The hyperfine ground state of a copper complex with 7 nuclei

A spin 1/2, S₁, has H = Σ A S₁·I (model values, MHz) with 1 × ⁶³Cu (I = 3/2, A = 12), 4 × ³⁵Cl (I = 3/2, A = 4) and 2 × ¹H (I = 1/2, A = −1). Bound the lowest energy E₀.

Bounds are rounded outwards (lower ones down, upper ones up), term by term in the sums for δ. Errors come from the printed bounds.

E₀ is at least the sum of the minima of H's parts, and for spins a ≤ b a dot product lies between −a(b+1) and ab. Nucleus by nucleus, E₀ ≥ −12×(1/2)×(3/2 + 1) − 4×4×(1/2)×(3/2 + 1) − 2×1×(1/2)×(1/2) = −35.5.

Call the groups' total spins S₂ to S₄. A star of bonds has no sign problem, so by Perron–Frobenius the ground state has each at its largest size, K = 3/2 for S₂, 4×3/2 = 6 for S₃ and 2×1/2 = 1 for S₄. Lieb–Mattis gives its total spin, S = |3/2 + 6 − 1 − 1/2| = 6. The collinear state gives E₀ ≤ −(1/2)×(12×3/2 + 4×6 + 1×1) = −21.5, and group by group E₀ ≥ −12×(1/2)×(3/2 + 1) − 4×(1/2)×(6 + 1) − 1×(1/2)×1 = −29.5.

Slice the couplings into nested layers, each with one coupling to a sum of spins S(…):
  8 S₁·S₂ ≥ −8×(1/2)×(3/2 + 1) = −10
  4 S₁·S(2,3) ≥ −4×(1/2)×(15/2 + 1) = −17
  −S₁·S₄ ≥ −1×(1/2)×1 = −0.5
So E₀ ≥ −27.5.

The negative couplings give at least −0.5, and the positive ones can be treated better. For spin 1/2 and A > 0 the ground state has every group up and the central spin down, mixed with single flip-flops. Its energy is −ΣAK/2 − δ, where the secular equation reads δ = Σ A²K/(2ΣAK + 2δ − A). Here 2ΣAK = 84 and A²K = 12²×3/2 = 216, 4²×6 = 96. The right side falls with δ, so upper and lower bounds alternate, starting from half the largest A:
  δ ≤ 6 gives δ ≥ 216/84 + 96/92 ≥ 2.571 + 1.043 = 3.614
  δ ≥ 3.614 gives δ ≤ 216/79.228 + 96/87.228 ≤ 2.727 + 1.101 = 3.828
  δ ≤ 3.828 gives δ ≥ 216/79.656 + 96/87.656 ≥ 2.7116 + 1.0951 = 3.8067
  δ ≥ 3.8067 gives δ ≤ 216/79.6134 + 96/87.6134 ≤ 2.7132 + 1.0958 = 3.809
So E₀ ≥ −0.5 − (84/4 + 3.809) = −25.309.

From above, couple spins of sizes a and b to c (a ⊗ b → c), step by step. In a coupled state Sᵢ acts as gᵢS(X) (projection theorem), with g = 1 at first. Joining X to Y adds the energy G times the product S(X)·S(Y), where G = Σ A gᵢgⱼ over the bonds between them:
  S₃ with S₄, 6 ⊗ 1 → 5: product (30 − 42 − 2)/2 = −7, G = 0, energy 0; g scales by (42 − 7)/30 = 7/6 and −1/6.
  S₂ with S(3,4), 3/2 ⊗ 5 → 13/2: product (48.75 − 3.75 − 30)/2 = 7.5, G = 0, energy 0; g scales by (3.75 + 7.5)/48.75 = 3/13 and 10/13.
  S₁ with S(2,3,4), 1/2 ⊗ 13/2 → 6: product (42 − 0.75 − 48.75)/2 = −3.75, G = 12×(3/13) + 4×(35/39) − 1×(−5/39) = 253/39, energy −1265/52.
So E₀ ≤ −1265/52, with S = 6.

Diagonalizing 15 states certifies −25.286 ≤ E₀ ≤ −25.285 MHz. Measured from the upper end, and relative to the 3.785 that it gains below the collinear state, the errors are 270% for nuclei, 111% for groups, 59% for layers, 0.63% for δ and 25% for the coupled state. At total Sᶻ = 6, ⟨Sᶻ⟩ ≈ −0.407 for S₁, 1.403 for S₂, 5.860 for S₃ and −0.857 for S₄, which add up to it apart from rounding.